A particle in a polyiamond of 37 triangles

·· ·· ·· ·· ·· ·· ·· ▲A ·· ·· ·· ··
·· ·· ·· ·· ·· ·· ▲B ▼C ▲D ·· ·· ··
·· ▲E ·· ·· ▼F ▲G ▼H ▲I ▼J ▲K ▼L ▲M
·· ▼N ▲O ▼P ▲Q ▼R ▲S ▼T ▲U ▼V ·· ··
▼W ▲X ▼Y ▲Z ▼a ▲b ▼c ▲d ▼e ·· ·· ··
·· ▼f ·· ▼g ·· ▼h ·· ▼i ▲j ▼k ·· ··

These equilateral triangles of side 1 are joined along their common edges. Bound the lowest eigenvalue λ₁ of the continuum −∇² with hard walls. Which corners limit the accuracy?

Bounds are rounded outwards (lower ones down, upper ones up), and the tabulated levels μ are rounded down. Gaps come from the printed bounds.

The area is 37√3/4, so Faber–Krahn gives λ₁ ≥ 1.134. Along the three lattice directions, chord lengths ℓ are at most (5, 5, 4) in R; (5, 4, 4) in G, S, c and d; (5, 5, 3) in Q, Z and a. Each chord costs at least π²/ℓ², |∇ψ|² is 2/3 of the three squared derivatives' sum, and no triangle, listed or not, has a smaller Σ1/ℓ² than the first, so λ₁ ≥ (2π²/3)(1/25 + 1/25 + 1/16) ≥ 0.9376.

Crouzeix–Raviart functions are linear on each triangle and match only at edge midpoints. Their lowest level μ obeys μu = 16u − 4s, where s sums u over the other edges of an edge's two triangles. By Collatz–Wielandt, the largest s/u for any positive u on the 42 inner edges bounds μ from below:

edge | u | s | s/u ≤
AC | 11 | 20 + 18 = 38 | 3.455
BC | 20 | 11 + 42 + 18 = 71 | 3.550
BH | 42 | 20 + 62 + 68 = 150 | 3.572
CD | 18 | 11 + 20 + 33 = 64 | 3.556
DJ | 33 | 18 + 61 + 39 = 118 | 3.576
EN | 5 | 17 | 3.400
FG | 38 | 62 + 75 = 137 | 3.606
GH | 62 | 42 + 38 + 75 + 68 = 223 | 3.597
GR | 75 | 38 + 62 + 78 + 92 = 270 | 3.600
HI | 68 | 42 + 62 + 61 + 80 = 245 | 3.603
IJ | 61 | 33 + 68 + 80 + 39 = 220 | 3.607
IT | 80 | 68 + 61 + 91 + 69 = 289 | 3.613
JK | 39 | 33 + 61 + 20 + 27 = 141 | 3.616
KL | 20 | 39 + 27 + 6 = 72 | 3.600
KV | 27 | 39 + 20 + 38 = 97 | 3.593
LM | 6 | 20 | 3.334
NO | 17 | 5 + 26 + 29 = 60 | 3.530
OP | 26 | 17 + 29 + 48 = 94 | 3.616
OY | 29 | 17 + 26 + 23 + 36 = 102 | 3.518
PQ | 48 | 26 + 78 + 67 = 171 | 3.563
QR | 78 | 75 + 48 + 67 + 92 = 282 | 3.616
Qa | 67 | 48 + 78 + 53 + 63 = 242 | 3.612
RS | 92 | 75 + 78 + 91 + 87 = 331 | 3.598
ST | 91 | 80 + 92 + 87 + 69 = 328 | 3.605
Sc | 87 | 92 + 91 + 69 + 62 = 314 | 3.610
TU | 69 | 80 + 91 + 38 + 40 = 249 | 3.609
UV | 38 | 27 + 69 + 40 = 136 | 3.579
Ue | 40 | 69 + 38 + 37 = 144 | 3.600
WX | 9 | 23 + 9 = 32 | 3.556
XY | 23 | 29 + 9 + 9 + 36 = 83 | 3.609
Xf | 9 | 9 + 23 = 32 | 3.556
YZ | 36 | 29 + 23 + 53 + 25 = 130 | 3.612
Za | 53 | 67 + 36 + 25 + 63 = 191 | 3.604
Zg | 25 | 36 + 53 = 89 | 3.560
ab | 63 | 67 + 53 + 69 + 37 = 226 | 3.588
bc | 69 | 87 + 63 + 37 + 62 = 249 | 3.609
bh | 37 | 63 + 69 = 132 | 3.568
cd | 62 | 87 + 69 + 37 + 31 = 224 | 3.613
de | 37 | 40 + 62 + 31 = 133 | 3.595
di | 31 | 62 + 37 + 10 = 109 | 3.517
ij | 10 | 31 + 3 = 34 | 3.400
jk | 3 | 10 | 3.334

So μ ≥ 16 − 4×47/13 = 20/13, from JK, OP and QR. Liu's bound 1/λ₁ ≤ 1/μ + (0.1893h)² allows for what such functions miss on triangles of side h. With h = 1 it gives λ₁ ≥ 1.458. From above, take a continuous piecewise linear ψ with these values on the lattice with h = 1/2, where dots lie on the wall:

                                 ·
                               ·   ·
                             ·   2   ·
                           ·   5   5   ·
         ·       ·   ·   ·   8  10   7   ·   ·   ·
       ·   ·       ·   4  11  15  14   8   3   1   ·
     ·   0   ·   ·   ·  12  18  18  14   6   ·   ·   ·
       ·   1   3   5  11  17  19  16   9   ·
 ·   ·   ·   3   5   9  14  16  15   9   ·
   ·   0   1   3   5   8  10  10   7   ·
     ·   0   ·   2   ·   3   ·   3   ·   ·   ·
       ·   ·   ·   ·   ·   ·   ·   1   0   ·
         ·       ·       ·       ·   ·   ·

With Σψ² = 4310 and Σψψ′ = 11239 over neighbouring pairs, λ₁ ≤ 32(12930 − 11239)/(12930 + 11239) ≤ 2.239. On finer meshes, the same two methods give:

h | edges | μ | lower | upper | gap/upper | time
1/2 | 195 | 1.850 | 1.819 | 2.225 | 18% | 20 ms
1/4 | 834 | 1.9478 | 1.939 | 2.090 | 7.2% | 30 ms
1/8 | 3444 | 1.9865 | 1.984 | 2.043 | 2.9% | 80 ms
1/16 | 13992 | 2.002 | 2.001 | 2.025 | 1.2% | 0.9 s (also bounding λ₂ to λ₅)

The finest mesh also proves λ₂ ≥ ρ = 3.68. For a normalized trial state u of energy Λ < ρ and a field σ with div σ = −Λu, let η² = ∫|σ − ∇u|². Lehmann–Goerisch gives 1/λ₁ ≤ 1/Λ + ρη²/(Λ²(ρ − Λ)).

degree | triangles | η² | lower | upper Λ | gap/upper | time
2 | 148 | 0.0431 | 1.950 | 2.0434 | 4.6% | 20 ms
4 | 148 | 0.0112 | 1.995 | 2.0202 | 1.2% | 30 ms
2 | 348, graded | 0.0058 | 2.005 | 2.0184 | 0.66% | 30 ms
4 | 548, graded | 5.3×10⁻⁵ | 2.01311 | 2.013236 | 0.0063% | 0.1 s

At a corner of angle θ, ψ grows as r to the power 180°/θ. With degree 4 and no grading, the small triangles that touch singular corners hold these shares of η²:

corner shared by | angle | exponent | share
FGPQR | 300° | 3/5 | 40.5%
bcdhi | 300° | 3/5 | 28.0%
Zabgh | 300° | 3/5 | 15.5%
BFGH | 240° | 3/4 | 4.5%
deijk | 300° | 3/5 | 3.8%
DJKL | 240° | 3/4 | 2.6%
XYZfg | 300° | 3/5 | 2.3%
NOWXY | 300° | 3/5 | 1.6%
the other six together | – | – | 0.9%

The rest of the mesh holds 0.3%.